A ring of 16 squares around 1/6 of a flux quantum

· A B C D ·
· E ○ ○ F G
H I ○ ○ J K
L M N O P ·

A flux f = 1/6 threads the hole ○, and the lettered unit squares are field-free, with Neumann walls. Bound the lowest eigenvalue λ₁ of the continuum magnetic Laplacian.

Bounds, including those on the difference between two levels, are rounded outwards (lower ones down, upper ones up). Gaps and that difference come from the printed bounds.

For an upper bound, let ψ have constant modulus, and let its phase change only across the strips from the hole to the outside: B, C, E, N and O of length 1; FG, HI and JK of length 2. They add like resistors, to Σ1/length = 13/2, so λ₁ ≤ (π/3)²/(16×13/2) ≤ 0.0106.

From below, split ψ into its means on the squares and a remainder, which costs at least π². That gives 1/λ₁ ≤ 1/a + 1/π², where a is the lowest level of the squares' graph Laplacian, with the phase π/3 on MN. Less 0.00594, that matrix has these Gaussian pivots:

square | neighbours | diagonal | pivot
A | B E | 1.99406 | 1.994
B | A C | 1.99406 | 1.493
C | B D | 1.99406 | 1.324
D | C F | 1.99406 | 1.239
E | A I | 1.99406 | 1.187
F | D G J | 2.99406 | 2.151
G | F K | 1.99406 | 1.529
H | I L | 1.99406 | 1.994
I | E H M | 2.99406 | 1.632
J | F K P | 2.99406 | 2.381
K | G J | 1.99406 | 0.621
L | H M | 1.99406 | 1.336
M | I L N | 2.99406 | 1.084
N | M O | 1.99406 | 1.072
O | N P | 1.99406 | 1.061
P | J O | 1.99406 | 7.8×10⁻⁶

All 16 are positive, so a > 0.00594 and λ₁ ≥ 0.00593. On Crouzeix–Raviart triangles of diameter h:

h | edges | Liu's bound | linear Ritz | gap/Ritz | time
1 | 110 | 0.00652 | 0.00800 | 19% | 20 ms
1/2 | 412 | 0.00689 | 0.00749 | 8.0% | 30 ms
1/4 | 1592 | 0.00706 | 0.00730 | 3.3% | 60 ms
1/8 | 6256 | 0.007130 | 0.007224 | 1.3% | 0.2 s

Given Liu's bound on a higher level, Lehmann–Goerisch with quartic elements encloses two.

f | graph bound | given | λ₁ | λ₂ | strips' bound
1/12 | 0.00147 | λ₃ ≥ 0.351 | 0.001797 to 0.001798 | 0.1797 to 0.1799 | π²/3744 ≤ 0.00264
1/6 | 0.00593 | λ₃ ≥ 0.376 | 0.007176 to 0.007177 | 0.1595 to 0.1596 | π²/936 ≤ 0.0106
1/4 | 0.0132 | λ₃ ≥ 0.409 | 0.01608 to 0.01609 | 0.1346 to 0.1347 | π²/416 ≤ 0.0238
1/3 | 0.0233 | λ₃ ≥ 0.442 | 0.02842 to 0.02843 | 0.1093 to 0.1094 | π²/234 ≤ 0.0422
5/12 | 0.0360 | λ₃ ≥ 0.469 | 0.04396 to 0.04397 | 0.08545 to 0.08547 | 25π²/3744 ≤ 0.0660
1/2 | 0.0481 | λ₃ ≥ 0.48 | 0.05907 to 0.05908 | 0.06750 to 0.06751 | π²/104 ≤ 0.0950

At f = 1/2 they avoid crossing by 0.00842 to 0.00844, and the lower quartic state has these probabilities, in percent and uncertified:

   ·  0.6  0.1  1.6  4.2    ·
   ·  2.4    ○    ○  7.0  8.3
 6.6  5.7    ○    ○  9.2  9.2
 7.5  7.8  9.2 10.3 10.3    ·